Glauber dynamics of the Blume–Capel model on the ruby lattice 3.4.6.4

Every site of the ruby lattice 3.4.6.4 (each site has 2 hexagon bonds and 2 triangle bonds) has a spin +, 0 or −. A configuration's weight has a factor 2/3 per hexagon bond that is ++ or −− (its inverse if +−) and 3/4 per triangle bond that is ++ or −− (its inverse if +−). At rate 1 each site is redrawn given the rest. Bound the generator's least nonzero decay rate Δ, for all large periodic systems whose sides are multiples of 6 cells.

All bounds and ranges are rounded outwards (lower limits down, upper ones up). The percentage width comes from the printed bounds.

Dobrushin's bound. A one-site difference between two coupled copies heals at rate 1. It spreads to a neighbour no faster than its influence, the total variation by which it changes that neighbour's law. So Δ ≥ 1 − Σ influence. Throughout, outside neighbours are treated as independent, even if shared or adjacent, which only adds cases. A site's law, as one neighbour (the partner) changes, with one row for each value of its odds, up to symmetry:
other neighbours | odds +:0:− without the partner | odds if the partner is +, 0, − | influence (decimals rounded up)
hexagon bond:
hexagon 0, triangle +− | 1:1:1 | 4:6:9, 1:1:1, 9:6:4 | 5/19
hexagon 0, triangle +0 | 9:12:16 | 1:2:4, 9:12:16, 81:72:64 | 60/217
hexagon 0, triangle ++ | 81:144:256 | 9:24:64, 81:144:256, 729:864:1024 | 0.2686
hexagon +, triangle −− | 1024:864:729 | 4096:5184:6561, 1024:864:729, 256:144:81 | 0.2737
hexagon +, triangle 0− | 64:72:81 | 256:432:729, 64:72:81, 16:12:9 | 0.2713
hexagon +, triangle +− | 4:6:9 | 16:36:81, 4:6:9, 1:1:1 | 110/399
hexagon +, triangle +0 | 1:2:4 | 1:3:9, 1:2:4, 9:12:16 | 125/481
hexagon +, triangle ++ | 9:24:64 | 1:4:16, 9:24:64, 81:144:256 | 0.2297
triangle bond:
hexagon +−, triangle 0 | 1:1:1 | 9:12:16, 1:1:1, 16:12:9 | 7/37
hexagon +−, triangle + | 9:12:16 | 81:144:256, 9:12:16, 1:1:1 | 287/1443
hexagon +0, triangle − | 64:72:81 | 4:6:9, 64:72:81, 1024:864:729 | 0.1952
hexagon +0, triangle 0 | 4:6:9 | 1:2:4, 4:6:9, 64:72:81 | 43/217
hexagon +0, triangle + | 1:2:4 | 9:24:64, 1:2:4, 4:6:9 | 343/1843
hexagon ++, triangle − | 256:432:729 | 16:36:81, 256:432:729, 4096:5184:6561 | 0.1949
hexagon ++, triangle 0 | 16:36:81 | 1:3:9, 16:36:81, 256:432:729 | 252/1417
hexagon ++, triangle + | 1:3:9 | 1:4:16, 1:3:9, 16:36:81 | 61/399
With the largest influences rounded up, 1 − (2·60/217 + 2·0.1989) gives Δ ≥ 0.0492.

Pairs. Minus the generator is a sum H of projectors hₓ = 1 − (conditional average over site x), which commute unless adjacent, so H² ≥ H + Σ{h,h′} over bonds. Also {h,h′} ≥ −c(h + h′), with c the two sites' maximal correlation given the rest. The largest distinct values:
bond | their odds without each other | joint weights | c²
hexagon | 64:72:81, 64:72:81 | [[4096,6912,11664], [6912,7776,8748], [11664,8748,6561]] | 0.0685
hexagon | 64:72:81, 1:1:1 | [[256,384,576], [432,432,432], [729,486,324]] | 0.0688
hexagon | 1024:864:729, 1:1:1 | [[4096,6144,9216], [5184,5184,5184], [6561,4374,2916]] | 0.0683
hexagon | 1:1:1, 1:1:1 | [[4,6,9], [6,6,6], [9,6,4]] | 25/361
triangle | 64:72:81, 64:72:81 | [[4096,6144,9216], [6144,6912,7776], [9216,7776,6561]] | 0.0354
triangle | 64:72:81, 1:1:1 | [[576,768,1024], [864,864,864], [1296,972,729]] | 0.0356
triangle | 64:72:81, 81:72:64 | [[2916,3456,4096], [4374,3888,3456], [6561,4374,2916]] | 0.0353
triangle | 1:1:1, 1:1:1 | [[9,12,16], [12,12,12], [16,12,9]] | 49/1369
So c ≤ 5/19 on hexagon bonds and 7/37 on triangle bonds. Then 1 − (2·5/19 + 2·7/37) gives Δ ≥ 67/703.

Clusters. A semidefinite program shares the products in H² among the connected sets of k sites, so that each set's Σb{h,h′} + Σah is ≥ 0 for every boundary. Then Δ ≥ 1 − Σa, summed over the sets that contain a site.
k | shapes | boundary cases | Δ ≥ (each a constant) | Δ ≥ (each a depends on the neighbours) | unknowns in the latter | seconds
2 | 2 | 240 | 0.0953 | 0.153 | 90 | 0.4

Upper bound. Δ ≤ ⟨H²⟩/⟨H⟩ for any test function. Take Σεₓuₓ, with u = 1, 0, −1 on +, 0, − and ε having phases in multiples of π/3 whose differences have mean cosine −1 on hexagon bonds and −1/2 on triangle bonds (averaging over the pattern's symmetric images gives every such bond that mean). With dₓ = hₓuₓ, the ratio is 1 + 2Σ_bonds Re(ε*ε′)⟨dd′⟩/Σ_sites |ε|²⟨d²⟩. Each average lies between its extremes over all boundary conditions of a surrounding patch:
patch | ⟨d²⟩ | ⟨dd′⟩ hexagon | ⟨dd′⟩ triangle | Δ ≤
8 sites (0.08 s) | 0.516 to 0.589 | 0.115 to 0.144 | 0.083 to 0.101 | 0.469
10 sites (0.1 s) | 0.533 to 0.582 | 0.119 to 0.14 | 0.0875 to 0.0978 | 0.441
12 sites (0.3 s) | 0.548 to 0.579 | 0.124 to 0.139 | 0.0892 to 0.097 | 0.418
Per cell, the last is 1 + (−12·0.124 − 6·0.0892)/(6·0.579). So 0.153 ≤ Δ ≤ 0.418, a width of 63% of the upper bound.